16 free fermions in a floor plan of eleven rectangles

· · A B ·
C D E F G
H I J K ·

The lettered columns are 1, 2, 1, 3 and 2 wide, and the rows, from the top, 1, 2 and 2 high. Spinless fermions fill the lowest 16 levels λₙ of the continuum −∇² in their union, which has hard walls. Bound each level and the total energy. How evenly do they spread?

Bounds are rounded outwards (lower ones down, upper ones up). Gaps and percentages come from the printed bounds.

With area 36, the Li–Yau bound on the sum is 2π×16²/36 ≥ 44.68. Cutting the region into rectangles, and freeing each side that isn't entirely wall, lowers every level. A rectangle's levels are π² times the sum of (half-waves/length)² along x and y:

piece | size | hard on | levels/π²
ABEFJK | 4×5 | bottom, top | 0 + (1/5)² = 1/25; (1/4)² + (1/5)² = 41/400; 0 + (2/5)² = 4/25; (1/4)² + (2/5)² = 89/400; (1/2)² + (1/5)² = 29/100; 0 + (3/5)² = 9/25; (1/2)² + (2/5)² = 41/100; (1/4)² + (3/5)² = 169/400; (3/4)² + (1/5)² = 241/400; (1/2)² + (3/5)² = 61/100; too high: 0 + (4/5)² = 16/25
CDHI | 3×4 | left, bottom, top | (1/6)² + (1/4)² = 13/144; (1/6)² + (1/2)² = 5/18; (1/2)² + (1/4)² = 5/16; (1/2)² + (1/2)² = 1/2; (1/6)² + (3/4)² = 85/144; too high: (5/6)² + (1/4)² = 109/144
G | 2×2 | right, bottom, top | (1/4)² + (1/2)² = 5/16; too high: (3/4)² + (1/2)² = 13/16

Hard partitions raise every level:

piece | size | levels/π²
ABEFJK | 4×5 | (1/4)² + (1/5)² = 41/400; (1/4)² + (2/5)² = 89/400; (1/2)² + (1/5)² = 29/100; (1/2)² + (2/5)² = 41/100; (1/4)² + (3/5)² = 169/400; (3/4)² + (1/5)² = 241/400; (1/2)² + (3/5)² = 61/100; (1/4)² + (4/5)² = 281/400; (3/4)² + (2/5)² = 289/400; (1/2)² + (4/5)² = 89/100; too high: (3/4)² + (3/5)² = 369/400
CDHI | 3×4 | (1/3)² + (1/4)² = 25/144; (1/3)² + (1/2)² = 13/36; (2/3)² + (1/4)² = 73/144; (1/3)² + (3/4)² = 97/144; (2/3)² + (1/2)² = 25/36; too high: (2/3)² + (3/4)² = 145/144
G | 2×2 | (1/2)² + (1/2)² = 1/2; too high: (1/2)² + 1 = 5/4

Crouzeix–Raviart levels μₙ on triangles of diameter at most h give 1/λₙ ≤ 1/μₙ + (0.1893h)² (Liu). This proves λ₁₈ ≥ 8.07, which lets the Lehmann–Goerisch method turn 17 piecewise polynomial Ritz functions into lower bounds. Level by level, there are four lower bounds and two upper ones:

n | ≥ cut | ≥ enclosing 9×5 box | ≥ Liu | ≥ Lehmann | ≤ Ritz | ≤ partitioned
1 | 0.394 | 0.516 | 0.674 | 0.67745 | 0.67746 | 1.012
2 | 0.891 | 0.882 | 1.234 | 1.24110 | 1.24111 | 1.714
3 | 1.011 | 1.491 | 1.988 | 2.00185 | 2.00187 | 2.196
4 | 1.579 | 1.700 | 2.124 | 2.14403 | 2.14404 | 2.863
5 | 2.195 | 2.066 | 2.850 | 2.87354 | 2.87355 | 3.565
6 | 2.741 | 2.344 | 3.087 | 3.11844 | 3.11846 | 4.047
7 | 2.862 | 2.675 | 3.810 | 3.84975 | 3.84977 | 4.170
8 | 3.084 | 3.440 | 3.971 | 4.01111 | 4.01113 | 4.935
9 | 3.084 | 3.528 | 4.083 | 4.12973 | 4.12975 | 5.004
10 | 3.553 | 3.674 | 4.938 | 5.00037 | 5.00041 | 5.947
11 | 4.046 | 4.040 | 5.281 | 5.35887 | 5.35895 | 6.021
12 | 4.169 | 4.625 | 5.673 | 5.75520 | 5.75538 | 6.649
13 | 4.934 | 4.649 | 6.166 | 6.25872 | 6.25887 | 6.854
14 | 5.825 | 4.781 | 6.475 | 6.58388 | 6.58417 | 6.934
15 | 5.946 | 5.502 | 6.753 | 6.87950 | 6.87962 | 7.131
16 | 6.020 | 5.965 | 7.183 | 7.32470 | 7.32626 | 8.784

Below, bracketing sums the cut and partitioned columns, and the finer Liu row and the last row sum theirs. The other rows are separate runs. Rows with a polynomial degree use Lehmann–Goerisch and Ritz, on meshes that are plain or graded towards the re-entrant corners. Liu's totals are compared with the last upper bound.

method | size | total ≥ | total ≤ | gap/upper | time
bracketing | 3 and 3 pieces | 52.3 | 77.9 | 33% | –
Liu, h = 0.90 | 418 edges | 55.60 | – | 17% | 90 ms
Liu, h = 0.23 | 7000 edges | 66.29 | – | 1.4% | 1.4 s
degree 2 | 123 functions | no bound, as Ritz value 17 is 8.755 | 70.95 | – | 10 ms
degree 3 | 295 functions | 65.1 | 67.6 | 3.7% | 50 ms
degree 3, graded | 601 functions | 66.1 | 67.4 | 1.9% | 70 ms
degree 5, graded | 2601 functions | 67.2082 | 67.2108 | 0.0039% | 0.3 s

A uniform gas would have 0.444 particles per unit area. The trial determinant has these densities, uncertified and rounded one by one:

   ·    · 0.21 0.34    ·
0.29 0.50 0.59 0.60 0.30
0.31 0.50 0.48 0.43    ·